A moment hierarchy for Fe₈ as a sulfide-bridged trigonal prism with both ends capped

Sites 1, 3, 4, 5 are Fe³⁺ (s = 5/2); sites 2, 6, 7, 8 are Fe²⁺ (s = 2). H = Σ J Sᵢ·Sⱼ over 15 bonds (model values, cm⁻¹):
J = 300 on 1–3, 1–4, 3–4
J = 200 on 1–2, 2–3, 2–4, 5–6, 5–7, 5–8
J = 100 on 2–5, 3–6, 4–7, 6–7, 6–8, 7–8
It has 810,000 states and 2 site symmetries. Enclose its ground-state energy E₀.

Bounds, including those in the coupled state's steps, are rounded outwards (lower ones down, upper ones up). Gaps and percentages come from the printed bounds.

Luttinger–Tisza. As a matrix, J + diag(μ) ⪰ 0 for μ = 300 on {1}, 254 on {2}, 383 on {3,4}, 483 on {5}, 221 on {6,7} and 100 on {8}. Then H + ½Σ μSᵢ² is a sum of squares, and E₀ ≥ −½Σ μ s(s+1) = −½(300×8.75 + 254×6 + 2×383×8.75 + 483×8.75 + 2×221×6 + 100×6) ≥ −9164.9. With s² instead, unentangled states have ⟨H⟩ ≥ −6432.7.

Or split H into solvable pieces and their symmetry images, and add up the minima. S(A) sums the spins on the sites A:
  100 S₅·S(2,6,7,8) ≥ −100×(5/2)×(8 + 1) = −2250
  100 S(1,2,3,4)² ≥ 100×(1/2)×(3/2) = 75
  50 S(5,6,7,8)² ≥ 50×(1/2)×(3/2) = 37.5
  50 S(1,3,4)² ≥ 50×(1/2)×(3/2) = 37.5
  100 S₃·S₆ ≥ −100×2×(5/2 + 1) = −700; likewise S₄·S₇
Pairs in several pieces get their full J: 200 + 100 = 300 on 1–3, 3–4; 2×100 = 200 on 5–6, 5–8 (and pairs equivalent by symmetry). Subtract the squares' s(s+1) terms, 500×8.75 + 250×6 = 5875. So E₀ ≥ −2250 + 75 + 37.5 + 37.5 − 2×700 − 5875 = −9375. Luttinger–Tisza's optimum would make 100 S₅·S(2,6,7,8) ≈ −2475, below its minimum.

From above, couple spins of sizes a and b to c (a ⊗ b → c), step by step. In a coupled state Sᵢ acts as gᵢS(A) (projection theorem), with g = 1 at first. Joining A to B adds the energy K times the product S(A)·S(B), where K = Σ J gᵢgⱼ over the bonds between them:
  Align S(2,6,7) to 6: g = 1/3, inner bonds 100×4 = 400.
  S₃ with S₄, 5/2 ⊗ 5/2 → 4: product (20 − 8.75 − 8.75)/2 = 1.25, K = 300, energy 375; g scales by 1/2 and 1/2.
  S₁ with S(3,4), 5/2 ⊗ 4 → 3/2: product (3.75 − 8.75 − 20)/2 = −12.5, K = 2×300×(1/2) = 300, energy −3750; g scales by (8.75 − 12.5)/3.75 = −1 and 2.
  S(1,3,4) with S(2,6,7), 3/2 ⊗ 6 → 9/2: product (24.75 − 3.75 − 42)/2 = −10.5, K = 200×(−1)×(1/3) + 2×200×(1/3) + 2×100×(1/3) = 400/3, energy −1400; g scales by (3.75 − 10.5)/24.75 = −3/11 and 14/11.
  S(1,2,3,4,6,7) with S₈, 9/2 ⊗ 2 → 11/2: product (35.75 − 24.75 − 6)/2 = 2.5, K = 2×100×(14/33) = 2800/33, energy 7000/33; g scales by (24.75 + 2.5)/35.75 = 109/143 and 34/143.
  S(1,2,3,4,6,7,8) with S₅, 11/2 ⊗ 5/2 → 3: product (12 − 35.75 − 8.75)/2 = −16.25, K = 100×(1526/4719) + 2×200×(1526/4719) + 200×(34/143) > 209.2392, energy < −3400.13.
So E₀ ≤ 400 + 375 − 3750 − 1400 + 7000/33 − 3400.13 < −7563.0, with S = 3.

Matrix-product states of spin 3 keeping 10, 30 and 100 multiplets (2 s) certify E₀ ≤ −7904.3, −7924.8 and −7924.9. From below, minimize ⟨H⟩ over moments that obey ⟨O†O⟩ ≥ 0 for O in a growing span of operators, and two commutator conditions that any ground state meets. Quadratics are Sᵢ·Sⱼ, Sᵢ×Sⱼ and the symmetric traceless tensors SᵢᵃSⱼᵇ (also with i = j). Gaps are relative to the best trial energy, −7924.9:
  the identity and the 8 spins, which is Luttinger–Tisza with the best μ (18 moments, <0.1 s): E₀ ≥ −9161.3, gap 16%
  + quadratics on the 15 bonds (188 moments, 0.1 s): E₀ ≥ −8108.2, gap 2.3%
  + quadratics on 27 pairs within distance 2 (244 moments, 0.3 s): E₀ ≥ −8062.1, gap 1.7%
  + quadratics on all 28 pairs (244 moments, 0.3 s): E₀ ≥ −8061.6, gap 1.7%
  + ⟨[H, Sᵢ·Sⱼ×Sₖ]⟩ = 0 (244 moments, 0.2 s): E₀ ≥ −8056.2, gap 1.7%
  + ⟨[O†, [H, O]]⟩ ≥ 0 (244 moments, 1 s): E₀ ≥ −8037.5, gap 1.4%
  + Sᵢ(Sⱼ·Sₖ) and Sᵢ·Sⱼ×Sₖ on connected sites (1510 moments, 6 s): E₀ ≥ −7952.3, gap 0.35%
So −994.04 ≤ E₀/8 ≤ −990.61. Entanglement gains at least −6432.7 + 7924.9 = 1492.2 cm⁻¹, and the enclosure's width, 27.4, is 1.8% of that.

The quadratics gain 1099.7 in reaching −8061.6. That bound falls to −8167.2 (10% of the gain lost) without Sᵢ·Sⱼ, falls to −8955.7 (81% of the gain lost) without Sᵢ×Sⱼ and falls to −8062.9 (under 1% of the gain lost) without the tensors.

Uncertified mean ⟨Sᵢ·Sⱼ⟩ in the last relaxation (trial state in brackets), for 13 of the 28 pairs:
  distance 1: 3.66 (4.64) on 1–2, −5.84 (−6.12) on 2 pairs like 1–3, −3.89 (−4.29) on 2 pairs like 2–3, −5.21 (−5.16) on 2–5, 1.00 (1.52) on 3–4, −5.50 (−5.54) on 2 pairs like 3–6, −4.29 (−4.33) on 2 pairs like 5–6
  distance 2: −3.83 (−4.74) on 1–5
  distance 3: 0.92 (3.53) on 1–8
The pieces' gap of 18% arises as the trial state's unrounded correlations give 100 S₅·S(2,6,7,8) ≈ −1963 against −2250, 100 S(1,2,3,4)² ≈ 293 against 75, 50 S(5,6,7,8)² ≈ 488 against 37.5, 50 S(1,3,4)² ≈ 240 against 37.5 and 100 S₃·S₆ ≈ −554 against −700.

With ⟨H⟩ at most the trial energy, quadratics and commutators certify that in any ground state ⟨Sᵢ·Sⱼ⟩ on 1–2 is in [−3.92, 4.9], which leaves its sign open. Likewise 1.4 ≤ S(S+1) ≤ 18.7, so the total spin is between 1 and 3.